Squares of differential operators for a quartic dispersion

(a) On the line, with p = −i d/dx, let H = p⁴ + 3px²p + (1/2)p² + 4x². Enclose E₀, the infimum of ⟨H⟩.
(b) As in (a), with H = p⁴ + 3px²p + 2p² + 4x².
(c) As in (a), with H = p⁴ + 3px²p + 3p² + 4x².

Bounds are rounded outwards (lower ones down, upper ones up). Gaps and percentages come from the rounded numbers as printed.

(a) H is real, so take ψ real. Products are reduced by parts: ∫fψψ′ = −½∫f′ψ², ∫fψ′ψ″ = −½∫f′ψ′² and ∫fψψ″ = ∫(½f″ψ² − fψ′²).

The squares
  ‖ψ″ + (2/3)ψ‖² = ⟨p⁴ − (4/3)p² + 4/9⟩
  3‖xψ′‖² = ⟨3px²p⟩
  (11/6)‖ψ′ + (16/11)xψ‖² = ⟨(11/6)p² + (128/33)x² − 8/3⟩
  (4/33)‖xψ‖² = ⟨(4/33)x²⟩
add up to ⟨H − 20/9⟩, so E₀ ≥ 20/9 > 2.22.

Mixing xψ′ into the squares does better:
  ‖ψ″ + (27/16)xψ′ + (21/16)ψ‖² = ⟨p⁴ + (729/256)px²p − (69/16)p² − 63/128⟩
  (39/256)‖xψ′ + (25/39)ψ‖² = ⟨(39/256)px²p − 175/4992⟩
  (77/16)‖ψ′ + (10/11)xψ‖² = ⟨(77/16)p² + (175/44)x² − 35/8⟩
  (1/44)‖xψ‖² = ⟨(1/44)x²⟩
These add up to ⟨H − 3059/624⟩, so E₀ ≥ 3059/624 > 4.90.

The state e^(−x²/2) has ⟨p⁴⟩ = 3/4, ⟨px²p⟩ = 3/4, ⟨p²⟩ = 1/2 and ⟨x²⟩ = 1/2, so E₀ ≤ 3/4 + 9/4 + 1/4 + 2 = 21/4 = 5.25.

So 4.90 ≤ E₀ ≤ 5.25, a gap of 9.5% of the height above the least value of H's Weyl symbol (3.67). Numerically (uncertified) E₀ ≈ 5.166. On the same scale the lower bounds 2.22 and 4.90 miss it by 80% and 7.2%, and the upper by 2.3%.

(b) The squares
  ‖ψ″ + (1/2)ψ‖² = ⟨p⁴ − p² + 1/4⟩
  3‖xψ′‖² = ⟨3px²p⟩
  3‖ψ′ + (9/8)xψ‖² = ⟨3p² + (243/64)x² − 27/8⟩
  (13/64)‖xψ‖² = ⟨(13/64)x²⟩
add up to ⟨H − 25/8⟩, so E₀ ≥ 25/8 > 3.12.

Mixing xψ′ into the squares does better:
  ‖ψ″ + (5/3)xψ′ + (4/3)ψ‖² = ⟨p⁴ + (25/9)px²p − (13/3)p² − 4/9⟩
  (2/9)‖xψ′ + (1/2)ψ‖² = ⟨(2/9)px²p − 1/18⟩
  (19/3)‖ψ′ + (15/19)xψ‖² = ⟨(19/3)p² + (75/19)x² − 5⟩
  (1/19)‖xψ‖² = ⟨(1/19)x²⟩
These add up to ⟨H − 11/2⟩, so E₀ ≥ 11/2 = 5.5.

The state e^(−x²/2) has ⟨p⁴⟩ = 3/4, ⟨px²p⟩ = 3/4, ⟨p²⟩ = 1/2 and ⟨x²⟩ = 1/2, so E₀ ≤ 3/4 + 9/4 + 1 + 2 = 6.

So 5.50 ≤ E₀ ≤ 6.00, a gap of 11% of the height above the least value of H's Weyl symbol (4.38). Numerically (uncertified) E₀ ≈ 5.882. On the same scale the lower bounds 3.12 and 5.50 miss it by 63% and 8.7%, and the upper by 2.7%.

(c) The squares
  ‖ψ″ + (1/2)ψ‖² = ⟨p⁴ − p² + 1/4⟩
  3‖xψ′‖² = ⟨3px²p⟩
  4‖ψ′ + xψ‖² = ⟨4p² + 4x² − 4⟩
add up to ⟨H − 15/4⟩, so E₀ ≥ 15/4 = 3.75.

Mixing xψ′ into the squares does better:
  ‖ψ″ + (17/10)xψ′ + (6/5)ψ‖² = ⟨p⁴ + (289/100)px²p − (41/10)p² − 3/5⟩
  (11/100)‖xψ′ + (6/11)ψ‖² = ⟨(11/100)px²p − 3/110⟩
  (71/10)‖ψ′ + (53/71)xψ‖² = ⟨(71/10)p² + (2809/710)x² − 53/10⟩
  (31/710)‖xψ‖² = ⟨(31/710)x²⟩
These add up to ⟨H − 326/55⟩, so E₀ ≥ 326/55 > 5.92.

The state e^(−x²/2) has ⟨p⁴⟩ = 3/4, ⟨px²p⟩ = 3/4, ⟨p²⟩ = 1/2 and ⟨x²⟩ = 1/2, so E₀ ≤ 3/4 + 9/4 + 3/2 + 2 = 13/2 = 6.5.

So 5.92 ≤ E₀ ≤ 6.50, a gap of 12% of the height above the least value of H's Weyl symbol (4.81). Numerically (uncertified) E₀ ≈ 6.314. On the same scale the lower bounds 3.75 and 5.92 miss it by 53% and 8.2%, and the upper by 3.9%.